A wire network of seven cells at flux 1/10 per square

· · 1 2 ·
3 2 2 2 ·
4 2 5 6 7
· · 6 6 ·

Equal digits mark the unit squares of one cell, and thin wires follow the cells' outlines. With f = 1/10 flux quanta per square, bound the lowest eigenvalue λ of (−i d/ds − a)², where a is the vector potential along a wire and junctions are Kirchhoff. In a superconductor, λ sets the Little–Parks shift of Tc.

Bounds are rounded outwards (lower ones down, upper ones up). Percentages come from the printed bounds.

From the picture's lower left corner, the junctions are at A(3, 4), B(1, 3), C(2, 3), D(0, 2), E(1, 2), F(3, 2), G(4, 2), H(1, 1), I(2, 1), J(4, 1). A ring of length P whose flux is δ from an integer costs at least (2πδ/P)². Share out each wire's kinetic energy among rings:

cells enclosed | wires | P | flux | level | share | share×level ≥
1 | AC AC′ | 4 | 1/10 | π²/400 | 3/5 | 0.0148
2 | AC AG BC BE EH FG FI′ HI | 12 | 1/2 | π²/144 | 1/10 | 0.0068
3 | BD BE DE | 4 | 1/10 | π²/400 | 2/5 | 0.0098
4 | DE DH EH | 4 | 1/10 | π²/400 | 2/5 | 0.0098
5 | FI FI′ | 4 | 1/10 | π²/400 | 1/10 | 0.0024
6 | FG FI GJ IJ | 8 | 3/10 | 9π²/1600 | 1/5 | 0.0111
7 | GJ GJ′ | 4 | 1/10 | π²/400 | 3/5 | 0.0148
1, 2 | AC′ AG BC BE EH FG FI′ HI | 12 | 3/5 | π²/225 | 1/5 | 0.0087
2, 3 | AC AG BC BD DE EH FG FI′ HI | 14 | 3/5 | 4π²/1225 | 1/10 | 0.0032
2, 4 | AC AG BC BE DE DH FG FI′ HI | 14 | 3/5 | 4π²/1225 | 1/10 | 0.0032
3, 4 | BD BE DH EH | 6 | 1/5 | π²/225 | 1/5 | 0.0087
6, 7 | FG FI GJ′ IJ | 10 | 2/5 | 4π²/625 | 1/5 | 0.0126
2, 3, 4 | AC AG BC BD DH FG FI′ HI | 14 | 7/10 | 9π²/4900 | 1/10 | 0.0018
1, 2, 3, 4, 5, 6, 7 | AC′ AG BC BD DH GJ′ HI IJ | 18 | 13/10 | π²/900 | 1/5 | 0.0021

No wire's shares may exceed 1 in all, and each wire collects share×level from every ring through it. The phase θ is for later.

wire | cells beside it | ℓ | θ = 2πf∫x dy | share used | cost per probability
AC | 1, 2 | 2 | −3π/5 | 1 | 0.0148 + 0.0068 + 0.0032 + 0.0032 + 0.0018 = 0.0298
AC′ | 1 | 2 | −2π/5 | 1 | 0.0148 + 0.0087 + 0.0021 = 0.0256
AG | 2 | 3 | −8π/5 | 4/5 | 0.0068 + 0.0087 + 0.0032 + 0.0032 + 0.0018 + 0.0021 = 0.0258
BC | 2 | 1 | 0 | 4/5 | 0.0068 + 0.0087 + 0.0032 + 0.0032 + 0.0018 + 0.0021 = 0.0258
BD | 3 | 2 | 0 | 1 | 0.0098 + 0.0032 + 0.0087 + 0.0018 + 0.0021 = 0.0256
BE | 2, 3 | 1 | −π/5 | 1 | 0.0068 + 0.0098 + 0.0087 + 0.0032 + 0.0087 = 0.0372
DE | 3, 4 | 1 | 0 | 1 | 0.0098 + 0.0098 + 0.0032 + 0.0032 = 0.0260
DH | 4 | 2 | 0 | 1 | 0.0098 + 0.0032 + 0.0087 + 0.0018 + 0.0021 = 0.0256
EH | 2, 4 | 1 | −π/5 | 1 | 0.0068 + 0.0098 + 0.0087 + 0.0032 + 0.0087 = 0.0372
FG | 2, 6 | 1 | 0 | 1 | 0.0068 + 0.0111 + 0.0087 + 0.0032 + 0.0032 + 0.0126 + 0.0018 = 0.0474
FI | 5, 6 | 2 | −3π/5 | 1/2 | 0.0024 + 0.0111 + 0.0126 = 0.0261
FI′ | 2, 5 | 2 | −2π/5 | 7/10 | 0.0068 + 0.0024 + 0.0087 + 0.0032 + 0.0032 + 0.0018 = 0.0261
GJ | 6, 7 | 1 | −4π/5 | 4/5 | 0.0111 + 0.0148 = 0.0259
GJ′ | 7 | 3 | −π | 1 | 0.0148 + 0.0126 + 0.0021 = 0.0295
HI | 2 | 1 | 0 | 4/5 | 0.0068 + 0.0087 + 0.0032 + 0.0032 + 0.0018 + 0.0021 = 0.0258
IJ | 6 | 4 | 2π/5 | 3/5 | 0.0111 + 0.0126 + 0.0021 = 0.0258

The cheapest wire bounds the whole, so λ ≥ 0.0256, set by AC′, BD and DH. From above, London's trial state has constant modulus. If its phase winds (0, 1, 0, 0, 0, 0, 0) times around the cells, its loop currents 2πj obey Kirchhoff's equations, with lengths as resistances and winding − flux as the source:

4j₁ − 2j₂ = −1/10
−2j₁ + 12j₂ − j₃ − j₄ − 2j₅ − j₆ = 1 − 1/2
−j₂ + 4j₃ − j₄ = −1/10
−j₂ − j₃ + 4j₄ = −1/10
−2j₂ + 4j₅ − 2j₆ = −1/10
−j₂ − 2j₅ + 8j₆ − j₇ = −3/10
−j₆ + 4j₇ = −1/10

Thus j ≈ (−0.01229, 0.02542, −0.02486, −0.02486, −0.03630, −0.04802, −0.03701), and Σj×(right side) ≈ 0.04065. Times 4π², over the total length 29, this gives λ ≤ 0.05534. The windings (0, 0, 0, 0, 0, 1, 0) give the next-lowest value, 0.1342.

Solving on each wire gives an exact count. The levels below k² number Σ⌊kℓ/π⌋ plus the negative pivots of the Hermitian matrix with diagonal Σ cot kℓ and off-diagonals −Σexp(iθ)/sin kℓ.

Here every kℓ is below π, so only the pivots count.

k | pivots, A to J | count
0.2249 | 5.39, 10.8, 3.10, 7.73, 5.81, 8.51, 7.65, 4.11, 1.81, 0.00035 | 0
0.225 | 5.39, 10.8, 3.10, 7.73, 5.80, 8.51, 7.65, 4.10, 1.81, −0.0082 | 1

The count gives 0.050580 ≤ λ ≤ 0.050625. The rings reach 51% of that upper bound, and London's exceeds it by 9.3%.

The three methods at this and other fields:

flux f | rings' bound, best shares | λ | London's bound | windings
1/12 | 0.0250 | 0.0493 to 0.0494 | 0.0524 | (0, 1, 0, 0, 0, 0, 0)
1/10 | 0.0266 | 0.050580 to 0.050625 | 0.0554 | (0, 1, 0, 0, 0, 0, 0)
1/6 | 0.0433 | 0.0771 to 0.0772 | 0.0820 | (0, 1, 0, 0, 0, 1, 0)
1/4 | 0.0424 | 0.111 to 0.112 | 0.141 | (0, 2, 0, 0, 0, 1, 0)
1/3 | 0.0274 | 0.174 to 0.175 | 0.241 | (0, 2, 0, 0, 0, 1, 0)
5/12 | 0.0476 | 0.238 to 0.239 | 0.374 | (0, 2, 0, 1, 0, 2, 0)
1/2 | 0.0618 | 0.241 to 0.242 | 0.395 | (0, 3, 0, 1, 0, 2, 0)